Temple's inequality by Wick ordering in two dimensions

(a) A particle in two dimensions has H = −∇² + V with V = x⁴/2 − x²y²/10 + y⁴/4 + y² (ħ²/2m = 1). E₀ is its lowest energy. Enclose E₀ from the mean and variance of H in a Gaussian.
(b) As in (a), with V = x⁴/2 − x²y²/10 + y⁴/4 + x² + y².
(c) As in (a), with V = x⁴/2 − x²y²/10 + y⁴/4 + 4x² + y².

Bounds are rounded outwards (lower ones down, upper ones up), and energy variances are rounded up. Gaps and percentages come from the rounded numbers as printed.

(a) The ground state is unchanged by every reversal of coordinates that keeps V; let E₁ be the next such level. With V₀ = x² + y²,
  V − V₀ = (1/2)(x² − y²/10 − 1)² + (49/200)(y² − 10/49)² − 25/49
V₀'s first such excited state is the one that grows as x² times its Gaussian, at 1 + 1 + 2 + 2 = 6, so E₁ ≥ 6 − 25/49 > 27/5 = ρ. If E₁ ≥ ρ, then (H − E₀)(H − ρ) ≥ 0, so a state of mean energy η < ρ and variance σ² gives Temple's bounds η − σ²/(ρ − η) ≤ E₀ ≤ η.

If a Gaussian φ² gives x the variance α, the Wick powers :x²: = x² − α, :x³: = x³ − 3αx and :x⁴: = x⁴ − 6αx² + 3α² are orthogonal, with ⟨(:xⁿ:)²⟩ = n!αⁿ. Mixed powers are their products. In them, the constant term of Hφ/φ is η and the rest gives σ².

Take φ = e^(−x²/2 − y²/2), with variances (1/2, 1/2). Then
  Hφ/φ = x⁴/2 − x²y²/10 + y⁴/4 − x² + 2
    = (1/2):x⁴: − (1/10):x²y²: + (1/4):y⁴: + (9/20):x²: + (7/10):y²: + 163/80
  σ² = (1/2)²(3/2) + (1/10)²(1/4) + (1/4)²(3/2) + (9/20)²(1/2) + (7/10)²(1/2) ≤ 0.818
with 46% of that from :x⁴:. So η = 163/80 and E₀ ≥ 163/80 − 0.818/(27/5 − 163/80) > 1.794.

Take φ = e^(−5x²/8 − 5y²/8), with variances (2/5, 2/5). Then
  Hφ/φ = x⁴/2 − x²y²/10 + y⁴/4 − 25x²/16 − 9y²/16 + 5/2
    = (1/2):x⁴: − (1/10):x²y²: + (1/4):y⁴: − (161/400):x²: − (1/400):y²: + 997/500
  σ² = (1/2)²(384/625) + (1/10)²(64/625) + (1/4)²(384/625) + (161/400)²(8/25) + (1/400)²(8/25) ≤ 0.245
with 63% of that from :x⁴:. So η = 997/500 and E₀ ≥ 997/500 − 0.245/(27/5 − 997/500) > 1.922.

So 1.922 ≤ E₀ ≤ 1.994, a gap of 3.7% of the zero-point energy. Numerically (uncertified) E₀ ≈ 1.9649. On the same scale the lower bounds 1.794 and 1.922 miss it by 8.7% and 2.2%, and the upper bounds 2.038 and 1.994 by 3.7% and 1.5%.

(b) With V₀ = 16x²/9 + 16y²/9,
  V − V₀ = (1/2)(x² − y²/10 − 7/9)² + (49/200)(y² − 110/63)² − 85/81
V₀'s first such excited state is the one that grows as x² times its Gaussian, at 4/3 + 4/3 + 8/3 + 8/3 = 8, so E₁ ≥ 8 − 85/81 > 69/10 = ρ.

Take φ = e^(−3x²/4 − 3y²/4), with variances (1/3, 1/3). Then
  Hφ/φ = x⁴/2 − x²y²/10 + y⁴/4 − 5x²/4 − 5y²/4 + 3
    = (1/2):x⁴: − (1/10):x²y²: + (1/4):y⁴: − (17/60):x²: − (47/60):y²: + 433/180
  σ² = (1/2)²(8/27) + (1/10)²(4/81) + (1/4)²(8/27) + (17/60)²(2/9) + (47/60)²(2/9) ≤ 0.248
with 55% of that from :y²:. So η = 433/180 and E₀ ≥ 433/180 − 0.248/(69/10 − 433/180) > 2.3503.

Take φ = e^(−3x²/4 − 5y²/8), with variances (1/3, 2/5). Then
  Hφ/φ = x⁴/2 − x²y²/10 + y⁴/4 − 5x²/4 − 9y²/16 + 11/4
    = (1/2):x⁴: − (1/10):x²y²: + (1/4):y⁴: − (29/100):x²: + (1/240):y²: + 1429/600
  σ² = (1/2)²(8/27) + (1/10)²(16/225) + (1/4)²(384/625) + (29/100)²(2/9) + (1/240)²(8/25) ≤ 0.132
with 56% of that from :x⁴:. So η = 1429/600 and E₀ ≥ 1429/600 − 0.132/(69/10 − 1429/600) > 2.3524.

So 2.3524 ≤ E₀ ≤ 2.3817, a gap of 1.2% of the zero-point energy. Numerically (uncertified) E₀ ≈ 2.36938. On the same scale the lower bounds 2.3503 and 2.3524 miss it by 0.81% and 0.72%, and the upper bounds 2.4056 and 2.3817 by 1.5% and 0.52%.

(c) With V₀ = 4x² + 9y²/4,
  V − V₀ = (1/2)(x² − y²/10)² + (49/200)(y² − 125/49)² − 625/392
V₀'s first such excited state is the one that grows as y² times its Gaussian, at 2 + 3/2 + 3 + 3 = 19/2, so E₁ ≥ 19/2 − 625/392 > 79/10 = ρ.

Take φ = e^(−x² − 3y²/4), with variances (1/4, 1/3). Then
  Hφ/φ = x⁴/2 − x²y²/10 + y⁴/4 − 5y²/4 + 7/2
    = (1/2):x⁴: − (1/10):x²y²: + (1/4):y⁴: + (43/60):x²: − (31/40):y²: + 1561/480
  σ² = (1/2)²(3/32) + (1/10)²(1/36) + (1/4)²(8/27) + (43/60)²(1/8) + (31/40)²(2/9) ≤ 0.24
with 56% of that from :y²:. So η = 1561/480 and E₀ ≥ 1561/480 − 0.24/(79/10 − 1561/480) > 3.200.

So 3.200 ≤ E₀ ≤ 3.253, a gap of 1.6% of the zero-point energy. Numerically (uncertified) E₀ ≈ 3.2180. On the same scale the lower bound misses it by 0.56%, and the upper by 1.1%.